Landau levels with both Rashba and Dresselhaus coupling

An electron in the continuum plane has H = ½π² + 0.6(σ_xπ_y − σ_yπ_x) + 0.8(σ_xπ_x − σ_yπ_y) − 0.2σ_z, with π = p + (−y, x) for a field B = 2, Pauli matrices σ and ħ = m = e = 1. With n the Landau index, the parity (−1)ⁿσ_z is conserved. Enclose E, the lowest Landau level of parity −1.

Bounds, including intermediate ones, are rounded outwards (lower ones down, upper ones up). Relative gaps and percentages come from the printed numbers.

The state (n, σ_z) has energy 2(n + ½) − 0.2σ_z. The Rashba term joins (n, ↑) to (n + 1, ↓), with the squared element 2·2·0.6²(n + 1) = 1.44(n + 1). The Dresselhaus term joins (n, ↓) to (n + 1, ↑), with 2.56(n + 1). The sector is a chain with energies aᵢ and bonds bᵢ from i to i + 1:
i | n, spin | aᵢ | bᵢ²
0 | 0, ↓ | 1.2 | 2.56
1 | 1, ↑ | 2.8 | 2.88
2 | 2, ↓ | 5.2 | 7.68
3 | 3, ↑ | 6.8 | 5.76
4 | 4, ↓ | 9.2 | 12.8
5 | 5, ↑ | 10.8 | 8.64
6 | 6, ↓ | 13.2 | 17.92
7 | 7, ↑ | 14.8 | 11.52
8 | 8, ↓ | 17.2 | 23.04
9 | 9, ↑ | 18.8 | 14.4

Completing the square on the lowering operator leaves 1 − 0.2 − 0.72 = 0.08 for ↑ and 1 + 0.2 − 1.28 = −0.08 for ↓, so H ≥ −0.08.

Cutting the chain gives upper bounds. For lower bounds, Cauchy–Schwarz trades each bond b of the tail for shifts −w and −b²/w of its two sites. If the tail then stays above ε, there are at most as many levels below ε as negative pivots dᵢ = aᵢ − ε − bᵢ²/dᵢ₊₁.

Keep 4 sites, with w alternating between 0.73 and 1.3 from b₃ on. Site 4 becomes 9.2 − 1.3 − 5.76/0.73 ≥ 0.0095, and site 5 becomes 10.8 − 0.73 − 12.8/1.3 ≥ 0.2238. Every two sites these rise by 0.055 and 0.062. At ε = −0.0220:
  d₃ = 6.822 − 0.73 ≈ 6.092
  d₂ = 5.222 − 7.68/6.092 ≈ 3.9613303
  d₁ = 2.822 − 2.88/3.9613303 ≈ 2.0949715
  d₀ = 1.222 − 2.56/2.0949715 ≈ 0.000026
With no negative pivots, E ≥ −0.0220. The plain cut at ε = −0.0138 has
  d₃ = 6.8138
  d₂ = 5.2138 − 7.68/6.8138 ≈ 4.0866756
  d₁ = 2.8138 − 2.88/4.0866756 ≈ 2.1090707
  d₀ = 1.2138 − 2.56/2.1090707 ≈ −0.0000047
With one negative pivot, E ≤ −0.0138.

Keep 8 sites, with w alternating between 0.73 and 1.3 from b₇ on. Site 8 becomes 17.2 − 1.3 − 11.52/0.73 ≥ 0.11917808, and site 9 becomes 18.8 − 0.73 − 23.04/1.3 ≥ 0.34692307. Every two sites these rise by 0.055 and 0.062. At ε = −0.02190870:
  d₇ = 14.8219087 − 0.73 ≈ 14.0919087
  d₆ = 13.2219087 − 17.92/14.0919087 ≈ 11.95025698
  d₅ = 10.8219087 − 8.64/11.95025698 ≈ 10.098911695
  d₄ = 9.2219087 − 12.8/10.098911695 ≈ 7.954445394
  d₃ = 6.8219087 − 5.76/7.954445394 ≈ 6.097785306
  d₂ = 5.2219087 − 7.68/6.097785306 ≈ 3.962435036
  d₁ = 2.8219087 − 2.88/3.962435036 ≈ 2.095082904
  d₀ = 1.2219087 − 2.56/2.095082904 ≈ 0.000000013
With no negative pivots, E ≥ −0.02190870. The plain cut at ε = −0.02190813 has
  d₇ = 14.82190813
  d₆ = 13.22190813 − 17.92/14.82191 ≈ 12.012887
  d₅ = 10.82190813 − 8.64/12.012887 ≈ 10.10268052
  d₄ = 9.22190813 − 12.8/10.10268052 ≈ 7.954917654
  d₃ = 6.82190813 − 5.76/7.954917654 ≈ 6.097827725
  d₂ = 5.22190813 − 7.68/6.097827725 ≈ 3.962443228
  d₁ = 2.82190813 − 2.88/3.962443228 ≈ 2.095083836
  d₀ = 1.22190813 − 2.56/2.095083836 ≈ −0.000000013
With one negative pivot, E ≤ −0.02190813.

In exact arithmetic, with gaps relative to the cyclotron energy 2:
sites | first w | lower | upper | relative gap | seconds
1 | 1.3 | −0.2 | 1.3 | 0.75 | 0.03
2 | 0.74 | −0.03 | 0.22 | 0.13 | 0.03
3 | 1.3 | −0.025 | 0.039 | 0.032 | 0.04
4 | 0.73 | −0.0220 | −0.0138 | 0.0041 | 0.04
5 | 1.3 | −0.0220 | −0.0206 | 7.0e-4 | 0.04
6 | 0.73 | −0.021910 | −0.021810 | 5.0e-5 | 0.04
8 | 0.73 | −0.02190870 | −0.02190813 | 2.9e-7 | 0.04
10 | 0.73 | −0.0219086863 | −0.0219086844 | 9.5e-10 | 0.03

The eigenstate's weights on sites 0 to 7 are about 0.58323, 0.34016, 0.06239, 0.01289, 0.00117, 1.5e-4, 8.9e-6 and 8.0e-7 (uncertified). They give ⟨σ_z⟩ ≈ −0.294. Second-order perturbation theory from site 0 gives 1.2 − 2.56/1.6 ≈ −0.400, which is below the best lower bound by 19% of 2.

The first three levels of each parity:
parity | level | lower | upper
+1 | 1 | 0.03831 | 0.03832
+1 | 2 | 1.81186 | 1.81187
+1 | 3 | 3.97543 | 3.97544
−1 | 1 | −0.02191 | −0.02190
−1 | 2 | 2.16652 | 2.16653
−1 | 3 | 4.03089 | 4.03090
The ground level has parity −1, and the first gap lies between 0.06021 and 0.06023, against 0.4 without spin–orbit coupling.